Solvable potentials from below for a cosh-type well on the line

(a) A particle on the line has H = −d²/dx² + V with V = (1/2) cosh²x (ħ²/2m = 1). E₀ < E₁ < … are its levels among even states. Bound the first levels from below, each by its own solvable potential, and enclose the spacing E₁ − E₀.
(b) As in (a), with V = 2 cosh²x.
(c) As in (a), with V = 4 cosh²x.

Bounds are rounded outwards (lower ones down, upper ones up). Percentages and bounds on E₁ − E₀ come from the rounded numbers as printed.

(a) Put y = sech²x ∈ (0, 1], so that y′ = −2y tanh x, tanh²x = 1 − y and V = 1/(2y).

By the min–max principle, V ≥ V₀ + C everywhere puts each level at least C above the matching level of V₀. The best V₀ can differ for each n.

Level n = 0. The Pöschl–Teller potential V₀ = −10y/9 has levels eₙ = −(2/3 − 2n)² for n < 1/3, and a continuum from 0. Since
  y(V − V₀ − 40/27) = 1/2 − 40y/27 + 10y²/9 = (10/9)(y − 2/3)² + 1/162 ≥ 0
min–max gives E₀ ≥ −4/9 + 40/27 = 28/27.

Level n = 1. The Pöschl–Teller potential V₀ = −12y has levels eₙ = −(3 − 2n)² for n < 3/2, and a continuum from 0. Since
  y(V − V₀ − 24/5) = 1/2 − 24y/5 + 12y² = 12(y − 1/5)² + 1/50 ≥ 0
min–max gives E₁ ≥ −1 + 24/5 = 19/5.

Level n = 2. The Pöschl–Teller potential V₀ = −30y has levels eₙ = −(5 − 2n)² for n < 5/2, and a continuum from 0. Since
  y(V − V₀ − 15/2) = 1/2 − 15y/2 + 30y² = 30(y − 1/8)² + 1/32 ≥ 0
min–max gives E₂ ≥ −1 + 15/2 = 13/2.

Upper bounds. The eigenvalues of H on any two-dimensional subspace, its Ritz values, lie above E₀ and E₁ in turn. Take φ = sech²x and the orthogonal χ = (y − 4/5)φ. Matrix elements are taken as (g, Hh) = ∫(g′h′ + Vgh). Averaging over the normalized φ², ⟨yⁿ⁺¹⟩/⟨yⁿ⟩ = 2(n + 2)/(2n + 5), so ⟨1/y⟩ = 3/2, ⟨y⟩ = 4/5, ⟨y²⟩ = 24/35 and ⟨y³⟩ = 64/105. Then
  (φ, Hφ) = ⟨1/(2y) + 4 − 4y⟩ = 3/4 + 4 − 16/5 = 31/20
  (φ, Hχ) = ⟨−2/(5y) − 27/10 + 56y/5 − 8y²⟩ = −3/5 − 27/10 + 224/25 − 192/35 = 61/350
  (χ, Hχ) = ⟨8/(25y) + 44/25 − 743y/50 + 144y²/5 − 16y³⟩ = 12/25 + 44/25 − 1486/125 + 3456/175 − 1024/105 = 914/2625
  ‖χ‖² = ⟨16/25 − 8y/5 + y²⟩ = 16/25 − 32/25 + 24/35 = 8/175
The Ritz values solve (E − 31/20)(E − 457/60) = 3721/5600, so E₀ ≤ 55/12 − √((91/30)² + 3721/5600) < 1.45 and E₁ ≤ 55/12 + √((91/30)² + 3721/5600) < 7.73.

So 1.03 ≤ E₀ ≤ 1.45 and 3.80 ≤ E₁ ≤ 7.73, which gives 2.35 ≤ E₁ − E₀ ≤ 6.70. Numerically (not certified) the levels are 1.409, 6.198 and 12.836, so the lower bounds 1.03, 3.80 and 6.50 miss by 7.9%, 50% and 132% of the first spacing.

(b) Put y = sech²x ∈ (0, 1], so that y′ = −2y tanh x, tanh²x = 1 − y and V = 2/y.

Level n = 0. The Pöschl–Teller potential V₀ = −15y/4 has levels eₙ = −(3/2 − 2n)² for n < 3/4, and a continuum from 0. Since
  y(V − V₀ − 219/40) = 2 − 219y/40 + 15y²/4 = (15/4)(y − 73/100)² + 13/8000 ≥ 0
min–max gives E₀ ≥ −9/4 + 219/40 = 129/40.

Level n = 1. The Pöschl–Teller potential V₀ = −12y has levels eₙ = −(3 − 2n)² for n < 3/2, and a continuum from 0. Since
  y(V − V₀ − 39/4) = 2 − 39y/4 + 12y² = 12(y − 13/32)² + 5/256 ≥ 0
min–max gives E₁ ≥ −1 + 39/4 = 35/4.

Level n = 2. The Pöschl–Teller potential V₀ = −30y has levels eₙ = −(5 − 2n)² for n < 5/2, and a continuum from 0. Since
  y(V − V₀ − 46/3) = 2 − 46y/3 + 30y² = 30(y − 23/90)² + 11/270 ≥ 0
min–max gives E₂ ≥ −1 + 46/3 = 43/3.

Upper bounds. Take φ = (sech x)^(5/2) and the orthogonal χ = (y − 5/6)φ. Averaging over the normalized φ², ⟨yⁿ⁺¹⟩/⟨yⁿ⟩ = (2n + 5)/(2(n + 3)), so ⟨1/y⟩ = 4/3, ⟨y⟩ = 5/6, ⟨y²⟩ = 35/48 and ⟨y³⟩ = 21/32. Then
  (φ, Hφ) = ⟨2/y + 25/4 − 25y/4⟩ = 8/3 + 25/4 − 125/24 = 89/24
  (φ, Hχ) = ⟨−5/(3y) − 77/24 + 395y/24 − 45y²/4⟩ = −20/9 − 77/24 + 1975/144 − 525/64 = 47/576
  (χ, Hχ) = ⟨25/(18y) + 145/144 − 3037y/144 + 39y² − 81y³/4⟩ = 50/27 + 145/144 − 15185/864 + 455/16 − 1701/128 = 1493/3456
  ‖χ‖² = ⟨25/36 − 5y/3 + y²⟩ = 25/36 − 25/18 + 35/48 = 5/144
The Ritz values solve (E − 89/24)(E − 1493/120) = 2209/11520, so E₀ ≤ 323/40 − √((131/30)² + 2209/11520) < 3.69 and E₁ ≤ 323/40 + √((131/30)² + 2209/11520) < 12.47.

So 3.22 ≤ E₀ ≤ 3.69 and 8.75 ≤ E₁ ≤ 12.47, which gives 5.06 ≤ E₁ − E₀ ≤ 9.25. Numerically (not certified) the levels are 3.634, 11.551 and 21.751, so the lower bounds 3.22, 8.75 and 14.33 miss by 5.2%, 35% and 94% of the first spacing.

(c) Put y = sech²x ∈ (0, 1], so that y′ = −2y tanh x, tanh²x = 1 − y and V = 4/y.

Level n = 0. The Pöschl–Teller potential V₀ = −6y has levels eₙ = −(2 − 2n)² for n < 1, and a continuum from 0. Since
  y(V − V₀ − 39/4) = 4 − 39y/4 + 6y² = 6(y − 13/16)² + 5/128 ≥ 0
min–max gives E₀ ≥ −4 + 39/4 = 23/4.

Level n = 1. The Pöschl–Teller potential V₀ = −20y has levels eₙ = −(4 − 2n)² for n < 2, and a continuum from 0. Since
  y(V − V₀ − 160/9) = 4 − 160y/9 + 20y² = 20(y − 4/9)² + 4/81 ≥ 0
min–max gives E₁ ≥ −4 + 160/9 = 124/9.

Level n = 2. The Pöschl–Teller potential V₀ = −42y has levels eₙ = −(6 − 2n)² for n < 3, and a continuum from 0. Since
  y(V − V₀ − 77/3) = 4 − 77y/3 + 42y² = 42(y − 11/36)² + 17/216 ≥ 0
min–max gives E₂ ≥ −4 + 77/3 = 65/3.

Upper bounds. Take φ = sech³x and the orthogonal χ = (y − 6/7)φ. Averaging over the normalized φ², ⟨yⁿ⁺¹⟩/⟨yⁿ⟩ = 2(n + 3)/(2n + 7), so ⟨1/y⟩ = 5/4, ⟨y⟩ = 6/7, ⟨y²⟩ = 16/21 and ⟨y³⟩ = 160/231. Then
  (φ, Hφ) = ⟨4/y + 9 − 9y⟩ = 5 + 9 − 54/7 = 44/7
  (φ, Hχ) = ⟨−24/(7y) − 26/7 + 159y/7 − 15y²⟩ = −30/7 − 26/7 + 954/49 − 80/7 = 2/49
  (χ, Hχ) = ⟨144/(49y) − 12/49 − 1388y/49 + 355y²/7 − 25y³⟩ = 180/49 − 12/49 − 8328/343 + 5680/147 − 4000/231 = 5344/11319
  ‖χ‖² = ⟨36/49 − 12y/7 + y²⟩ = 36/49 − 72/49 + 16/21 = 4/147
The Ritz values solve (E − 44/7)(E − 1336/77) = 3/49, so E₀ ≤ 130/11 − √((426/77)² + 3/49) < 6.29 and E₁ ≤ 130/11 + √((426/77)² + 3/49) < 17.36.

So 5.75 ≤ E₀ ≤ 6.29 and 13.77 ≤ E₁ ≤ 17.36, which gives 7.48 ≤ E₁ − E₀ ≤ 11.61. Numerically (not certified) the levels are 6.227, 16.622 and 29.531, so the lower bounds 5.75, 13.77 and 21.66 miss by 4.6%, 27% and 76% of the first spacing.